Is there a gap in a qubit chain with the moves 001 ↔ 101 and 010 ↔ 011?

Each site of an infinite chain has the states |0⟩, |1⟩, and H = Σhᵢ, where hᵢ acts on 3 consecutive sites as P₁ + P₂ + P₃, with orthogonal projectors on
P₁: |001⟩ + 2|101⟩
P₂: |010⟩ − |011⟩
P₃: the span of |100⟩, |111⟩
Bound Δ, the infimum of the positive spectrum over all finite defects and domain walls between zero-energy states.

All bounds are rounded outwards (lower ones down, upper ones up). The percentage width comes from the printed bounds, as does the percentage after “at least”, which is rounded down.

Up to period 3, the repeating pattern on which no term acts is 0.

Upper bounds. H maps a finite defect in such patterns only to other shapes and positions of it, and any positive level among these is at least Δ. A search of hundreds of defects for low levels gave this example:
- …000 1 000… reaches more than 1000 shapes. Keeping 3, 10, 40, 200, 1000 of them, always adding the narrowest neighbour (widths up to 3, 5, 8, 11, 14), and minimizing ⟨H²⟩/⟨H⟩, which ignores zero modes, gives Δ ≤ 1.26, 1.083, 1.06986, 1.06981, 1.06981.

On 4 sites, h₁+h₂ splits the strings on which it acts into connected classes:
0001 0101 0111: [[2,4,0], [4,13,−5], [0,−5,15]]/10, characteristic polynomial (x − 1)(10x² − 20x + 1), eigenvalues (10 − 3√10)/10, 1, (10 + 3√10)/10
0010 0011 1010 1011: [[7,−5,4,0], [−5,7,0,4], [4,0,13,−5], [0,4,−5,13]]/10, eigenvalues 0, 1 (×2), 2
0100 0110: [[3,−1], [−1,1]]/2, characteristic polynomial 2x² − 4x + 1, eigenvalues (2 − √2)/2, (2 + √2)/2
1000 (and 2 more with this spectrum): 1
1001 1101: [[6,2], [2,4]]/5, characteristic polynomial 5x² − 10x + 4, eigenvalues (5 − √5)/5, (5 + √5)/5
1111: 2

On 5 sites, h₁+h₂+h₃ has these lowest classes:
00001 00101 00111 10001 10101 10111: [[2,4,0,0,0,0], [4,15,−5,0,4,0], [0,−5,17,0,0,4], [0,0,0,12,4,0], [0,4,0,4,21,−5], [0,0,4,0,−5,23]]/10, characteristic polynomial (x − 2)(500x⁵ − 3500x⁴ + 8600x³ − 8900x² + 3471x − 187), eigenvalues 0.0636, 0.884, 1.16, 1.95, …
00010 00011 01010 01011 01110 01111: [[7,−5,4,0,0,0], [−5,7,0,4,0,0], [4,0,18,−5,−5,0], [0,4,−5,18,0,−5], [0,0,−5,0,15,0], [0,0,0,−5,0,25]]/10, characteristic polynomial (x − 1)(200x⁵ − 1600x⁴ + 4640x³ − 5800x² + 2727x − 134), eigenvalues 0.0554, 1, 1.11, 1.61, …
00100 00110 10100 10110: [[17,−5,4,0], [−5,7,0,4], [4,0,23,−5], [0,4,−5,13]]/10, characteristic polynomial (2x² − 4x + 1)(2x² − 8x + 7), eigenvalues (2 − √2)/2, (4 − √2)/2, (2 + √2)/2, (4 + √2)/2
01000 01100 (and 1 more with this spectrum): [[3,−1], [−1,3]]/2, eigenvalues 1, 2
10000 (and 1 more with this spectrum): 1
10010 10011 11010 11011: [[17,−5,4,0], [−5,17,0,4], [4,0,13,−5], [0,4,−5,13]]/10, characteristic polynomial (5x² − 10x + 4)(5x² − 20x + 19), eigenvalues (5 − √5)/5, (5 + √5)/5, (10 − √5)/5, (10 + √5)/5

A short certificate, checked exactly, is M = 0.93{h₁,h₂} + 0.05{h₂,h₃} + 0.02{h₃,h₄} + 0.6{h₁,h₃} + 0.4{h₂,h₄} + {h₁,h₄} + ΣᵢΣ_P aᵢ(P) Pᵢ ≥ 0, where h = ΣP:
projector | a₁, a₂, a₃, a₄ | 1 − Σa
P₁ | −0.45, −0.01, 0.58, 0.15 | 0.73
P₂ | −0.78, 0.5, 0.53, 0.02 | 0.73
P₃ | 0.01, 0.04, 0.08, 0.14 | 0.73
The anticommutators have total weight 1 at each distance up to 3, as in H², and farther terms commute and have products ≥ 0. So the translates of M add up to at most H² − 0.73H, and Δ ≥ 0.73.

Lower bounds. Let εₘ be the least nonzero level of m consecutive terms with open ends. Terms more than 2 apart commute, so their products are ≥ 0, and ‖h‖ ≤ 1. Squaring the block and adding its translates, as Knabe did, then gives Δ ≥ (mεₘ − 2²)/(m − 2), which no length below makes positive. More flexibly, a semidefinite program makes Σᵢⱼhᵢhⱼ/(m − |i − j|) − γΣhᵢ/m + Y⊗1 − 1⊗Y ≥ 0 on the block, where Y acts on the excited states of m − 1 terms, within each class of strings that they connect. Over all translates Y cancels and only distant products are missing, so H² ≥ γH and Δ ≥ γ.
m | largest matrix | εₘ ≥ | in the class of | unknowns in Y | γ | seconds
3 | 6 | 0.0553 | 00010 | 22 | 0.154 | 0.06
4 | 12 | 0.0659 | 000001 | 76 | 1.000 | 0.1
5 | 18 | 0.0665 | 0000001 | 227 | 1.057 | 0.2
6 | 36 | 0.0665 | 00000001 | 691 | 1.0676 | 0.6
7 | 54 | 0.0665 | 000000001 | 2140 | 1.06935 | 5
8 | 108 | 0.0665 | 0000000001 | 6698 | 1.06976 | 58
9 | 162 | 0.0665 | 00000000001 | – | not run | 0.3

What mattered at m = 6. Each version of that inequality is limited by a worst block state (uncertified), whose products at distance 0, 1, … add up to about the best γ, in units of its energy. With Y = 0 it has <1, 1, 14, 38, 44, 3% of its energy on successive terms, whereas Y forces equal shares.
version | % of its energy in the leading parts of h | products by distance | γ
Y = 0 | P₁: 47, P₂: 39, P₃: 14 | 1.000, −0.719, −0.531, 0.042, 0.015, 0.001 | none
no products beyond distance 2 | P₃: 94, P₂: 5, P₁: 1 | 1.000, −0.040, −0.003 | 0.956
full | P₃: 94, P₁: 3, P₂: 3 | 1.000, −0.037, 0.009, 0.050, 0.038, 0.009 | 1.0676

So 1.06976 ≤ Δ ≤ 1.06981, a width of 0.0047% of the upper bound. The level ε₉ ≤ 0.0666, with ≈0, ≈0, ≈0, ≈0, 1, 2, 14, 34, 49% of its energy on successive terms, lies at least 93% below Δ: the ends put it inside the bulk gap.